A Schur complement for atoms coupled to cavities on two triangles that share a side

The bonds ⟨ij⟩ are 1–2, 1–3, 2–3, 2–4, 3–4. N bosonic excitations hop by −Σ t(bᵢ†bⱼ + bⱼ†bᵢ). On sites 1 and 4 a two-level atom holds at most one, at energy δ, and elsewhere a cavity holds any number, at energy 0. Enclose the lowest eigenvalue E₀ for
  (a) N = 3; t = 1; δ = −8
  (b) N = 3; t = 1; δ = 4
  (c) N = 3; t = 3; δ = −4

Bounds, including intermediate ones, are rounded outwards (lower ones down, upper ones up). Percentages come from the rounded numbers as printed.

(a) Use the symmetric wavefunction ψ of the N positions, labelled by the sites' occupations. A hop from a site with n bosons then carries a factor n. No off-diagonal element is positive, so by Perron–Frobenius some ground state is nonnegative and has every symmetry. Up to the site permutations (1 4) and (2 3), the amplitudes (with their weights) are ψ₁ on 1200 (12), ψ₂ on 1110 (12), ψ₃ on 1101 (12), ψ₄ on 0300 (2), ψ₅ on 0210 (6). The weight w counts the configurations that share an amplitude, times N!/Π nᵢ!. H is symmetric for the squared norm Σ wψ², and ⟨H⟩ = Σ wψ(Hψ)/Σ wψ². On the amplitudes, H acts as
  (Hψ)₁ = −8ψ₁ − 2ψ₂ − 2ψ₃ − ψ₄ − ψ₅
  (Hψ)₂ = −2ψ₁ − 8ψ₂ − 2ψ₃ − 2ψ₅
  (Hψ)₃ = −2ψ₁ − 2ψ₂ − 17ψ₃
  (Hψ)₄ = −6ψ₁ − 3ψ₅
  (Hψ)₅ = −2ψ₁ − 4ψ₂ − ψ₄ − 2ψ₅

Single out ψ₃, which has the lowest diagonal entry. Call its index a, and write Hₐₖ for the coefficient of ψₖ in (Hψ)ₐ. The block Q of the other amplitudes has no positive off-diagonal element. So for any positive vector u, it exceeds the diagonal matrix of the ratios dₖ = (Qu)ₖ/uₖ by a sum of squares. Eliminating those amplitudes then proves H ≥ E, if E is below every dₖ and Σₖ HₐₖHₖₐ/(dₖ − E) ≤ Hₐₐ − E. With u = (1, …, 1) the ratios are −12, −12, −9, −9, and E = −18.28 passes:
  4/(−12 + 18.28) + 4/(−12 + 18.28) ≤ 1.2739 ≤ −17 + 18.28 = 1.28.

With u = (2, 2, 1, 1) the ratios are −11, −11, −15, −15, and E = −18.13 passes:
  4/(−11 + 18.13) + 4/(−11 + 18.13) ≤ 1.1221 ≤ −17 + 18.13 = 1.13.

For an upper bound, ψ = (5, 5, 18, 2, 2) has Hψ = (−90, −90, −326, −36, −36) and ⟨H⟩ = (−5400 − 5400 − 70416 − 144 − 432)/(300 + 300 + 3888 + 8 + 24) ≤ −18.0955. Second-order perturbation theory, Hₐₐ − Σₖ HₐₖHₖₐ/(Hₖₖ − Hₐₐ), gives −17 − 4/9 − 4/9 ≈ −17.889, provably too high.

Hence −18.13 ≤ E₀ ≤ −18.0955, a gap of 1.6% of the trial energy's depth below the best unsymmetrized configuration (at −16). Numerically (uncertified) E₀ ≈ −18.0958, so the lower bound has over 99% of the slack.

(b) Now
  (Hψ)₁ = 4ψ₁ − 2ψ₂ − 2ψ₃ − ψ₄ − ψ₅
  (Hψ)₂ = −2ψ₁ + 4ψ₂ − 2ψ₃ − 2ψ₅
  (Hψ)₃ = −2ψ₁ − 2ψ₂ + 7ψ₃
  (Hψ)₄ = −6ψ₁ − 3ψ₅
  (Hψ)₅ = −2ψ₁ − 4ψ₂ − ψ₄ − 2ψ₅

Single out ψ₅. With u = (2, 2, 1, 6) the ratios are −2, 1, −1, −2, and E = −5 passes:
  2/(−2 + 5) + 8/(1 + 5) + 3/(−2 + 5) ≤ 3.0000 ≤ −2 + 5 = 3.

With u = (11, 11, 4, 34) the ratios are −20/11, 14/11, −4, −33/17, and E = −4.94 passes:
  2/(−20/11 + 4.94) + 8/(14/11 + 4.94) + 3/(−33/17 + 4.94) ≤ 2.9288 ≤ −2 + 4.94 = 2.94.

For an upper bound, ψ = (3, 3, 1, 9, 9) has Hψ = (−14, −14, −5, −45, −45) and ⟨H⟩ = (−504 − 504 − 60 − 810 − 2430)/(108 + 108 + 12 + 162 + 486) = −359/73 ≤ −4.9178. Second-order perturbation theory gives −2 − 1/3 − 4/3 − 3/2 ≈ −5.167, provably too low.

Hence −4.94 ≤ E₀ ≤ −4.9178, a gap of 0.45% of the trial energy's depth below the best unsymmetrized configuration (at 0). Numerically E₀ ≈ −4.9203, so the lower bound has 89% of the slack.

(c) Now
  (Hψ)₁ = −4ψ₁ − 6ψ₂ − 6ψ₃ − 3ψ₄ − 3ψ₅
  (Hψ)₂ = −6ψ₁ − 4ψ₂ − 6ψ₃ − 6ψ₅
  (Hψ)₃ = −6ψ₁ − 6ψ₂ − 11ψ₃
  (Hψ)₄ = −18ψ₁ − 9ψ₅
  (Hψ)₅ = −6ψ₁ − 12ψ₂ − 3ψ₄ − 6ψ₅

Single out ψ₃. With u = (31, 31, 39, 39) the ratios are −544/31, −544/31, −303/13, −303/13, and E = −23.37 passes:
  36/(−544/31 + 23.37) + 36/(−544/31 + 23.37) ≤ 12.3678 ≤ −11 + 23.37 = 12.37.

For an upper bound, ψ = (4, 4, 4, 5, 5) has Hψ = (−94, −94, −92, −117, −117) and ⟨H⟩ = (−4512 − 4512 − 4416 − 1170 − 3510)/(192 + 192 + 192 + 50 + 150) = −2265/97 ≤ −23.3505. Second-order perturbation theory gives −11 − 36/7 − 36/7 ≈ −21.286, provably too high.

Hence −23.37 ≤ E₀ ≤ −23.3505, a gap of 0.13% of the trial energy's depth below the best unsymmetrized configuration (at −8). Numerically E₀ ≈ −23.3531, so the lower bound has 87% of the slack.